Quantum bond vibrations in a C₁₈H₁₂ skeleton with one four-membered ring, two six-membered rings and one eight-membered ring

In a Su–Schrieffer–Heeger model without Coulomb terms, 18 π electrons in all, each of spin ½, move on 18 carbon atoms, bonded along 1–2–3–4–5–6–7–8–1, 2–7, 5–12–13–14–15–16–17–18–11–12, 6–9–10–11. The one-electron matrix h has −t on each of the 21 bonds, and each t is the coordinate of its own untruncated oscillator, with the potential (t − 1)²/κ and the quantum ω. In units of an unstrained bond's hopping, κ = 0.4 and ω = 0.2. Enclose the ground energy E, counted from the free oscillators' zero-point energy.

Bounds are rounded outwards (lower ones down, upper ones up), and both terms of a bond's energy are rounded so as to lower it. The tables' gaps come from the printed numbers.

At t = 1, det(x + h) = x²(x¹⁶ − 21x¹⁴ + 178x¹² − 790x¹⁰ + 1987x⁸ − 2843x⁶ + 2167x⁴ − 722x² + 49). The occupied Hückel levels are −2.519, −2.175, −1.752, −1.585, −1.346, −1.282, −0.893, −0.298, 0, which before rounding give −23.702. A Lewis structure that doubles 1–8, 2–7, 3–4, 5–6, 9–10, 11–18, 12–13, 14–15, 16–17, at t = 1.4, gives E ≤ −9·2.4 = −21.6.

At any geometry the electrons' energy is at least −tr|X|, with X = h − μ, and tr|X| ≤ tr(A + XA⁻¹X)/2 for every matrix A > 0. That is quadratic in the t's, so H lies above a set of softened harmonic oscillators. For μ = 0 and a diagonal A, each atom adds −A/2. A bond gains −ct², with c the mean of 1/A on its two atoms, and its ground energy is −c/(1 − κc) + (ω/2)(√(1 − κc) − 1).
A = 1.9, as in McClelland's bound, gives E ≥ −18·0.95 − 21(0.6667 + 0.0112) = −31.3359. Better, take A = 1.8 on the twelve atoms with two bonds and 2.2 on the six atoms with three bonds:
eight bonds of type 2–2: c = 5/9, 1 − κc = 7/9, energy −0.7143 − 0.0119
eight bonds of type 2–3: c = 50/99, 1 − κc = 79/99, energy −0.633 − 0.0107
five bonds of type 3–3: c = 5/11, 1 − κc = 9/11, energy −0.5556 − 0.0096
So E ≥ −(12·1.8 + 6·2.2)/2 − 8·0.7262 − 8·0.6437 − 5·0.5652 = −31.1852.

From above, relaxing the bonds to t = 1 + κp, with p the bond order, moves the levels to −3.06, −2.64, −2.17, −1.96, −1.67, −1.58, −1.11, −0.56, −0.18, at an elastic cost of 3.085. From the unrounded levels, that determinant gives E ≤ −26.745, and mixing in states with one phonon and one electron–hole pair gives E ≤ −26.834 (40 ms). The unrounded levels' HOMO–LUMO gap goes from 0 to 0.356. The tables give upper minus lower bound relative to the upper bound's gain over Hückel, here 3.132. The choice A = |X|, with μ at the Fermi level, makes the inequality exact at one geometry. At the relaxed one its diagonal is 1.44, 1.78, 1.66, 1.57, 1.92, 1.95, 1.72, 1.46, 1.58, 1.64, 1.88, 1.84, 1.55, 1.58, 1.57, 1.57, 1.59, 1.54. The first two rows are worked above, and each later bound is a separate certificate with a full matrix A.
A | E ≥ | gap
a number | −31.3359 | 144%
by number of bonds | −31.1852 | 139%
|X| with every t ≈ 1.23 | no bound: A is singular | undefined
|X| at the relaxed geometry | −27.413 | 18%
optimized (10 ms) | −27.311 | 15%

At the relaxed geometry the comparison potential touches the true one and is convex, so for classical nuclei that geometry is the global minimum (to 10⁻⁶ in energy). The optimized A leaves frequencies of 0.50 to 0.91 times ω. Against the determinant it loses 0.566, 12% of that in the potential's minimum and 88% in zero-point energy, while the phonon admixture gains 0.089. Uncertified:
bonds | relaxed t | mean t in the lower bound
1–2 | 1.05 | 1.10
1–8 | 1.38 | 1.33
2–3 | 1.26 | 1.26
2–7, 11–12 | 1.26 | 1.21
3–4 | 1.26 | 1.25
4–5, 6–7 | 1.24 | 1.24
5–6 | 1.19 | 1.18
5–12, 6–9 | 1.21 | 1.21
7–8 | 1.06 | 1.11
9–10 | 1.29 | 1.29
10–11 | 1.23 | 1.22
11–18 | 1.13 | 1.18
12–13 | 1.14 | 1.19
13–14, 17–18 | 1.35 | 1.29
14–15, 16–17 | 1.15 | 1.20
15–16 | 1.34 | 1.29

one change | range of relaxed t | E ≥, relaxed A | E ≥, optimized A | E ≤ | gap
ω = 0.03 | as above | −26.846 | −26.843 | −26.760 | 2.7%
ω = 0.3 | as above | −27.746 | −27.548 | −26.871 | 21%
ω = 0.5 | as above | −28.413 | −27.979 | −26.937 | 32%
ω = 1 | as above | −30.080 | −28.923 | −27.066 | 55%
κ = 0.1 | 1.02 to 1.09 | −24.901 | −24.713 | −24.482 | 30%
κ = 0.2 | 1.03 to 1.19 | −25.742 | −25.597 | −25.263 | 21%
κ = 0.3 | 1.04 to 1.28 | −26.578 | −26.460 | −26.047 | 18%
κ = 1.2 | 1.09 to 2.17 | unstable | −34.013 | −33.210 | 8.4%
κ = 1.5 | 1.10 to 2.47 | unstable | −36.527 | −35.635 | 7.5%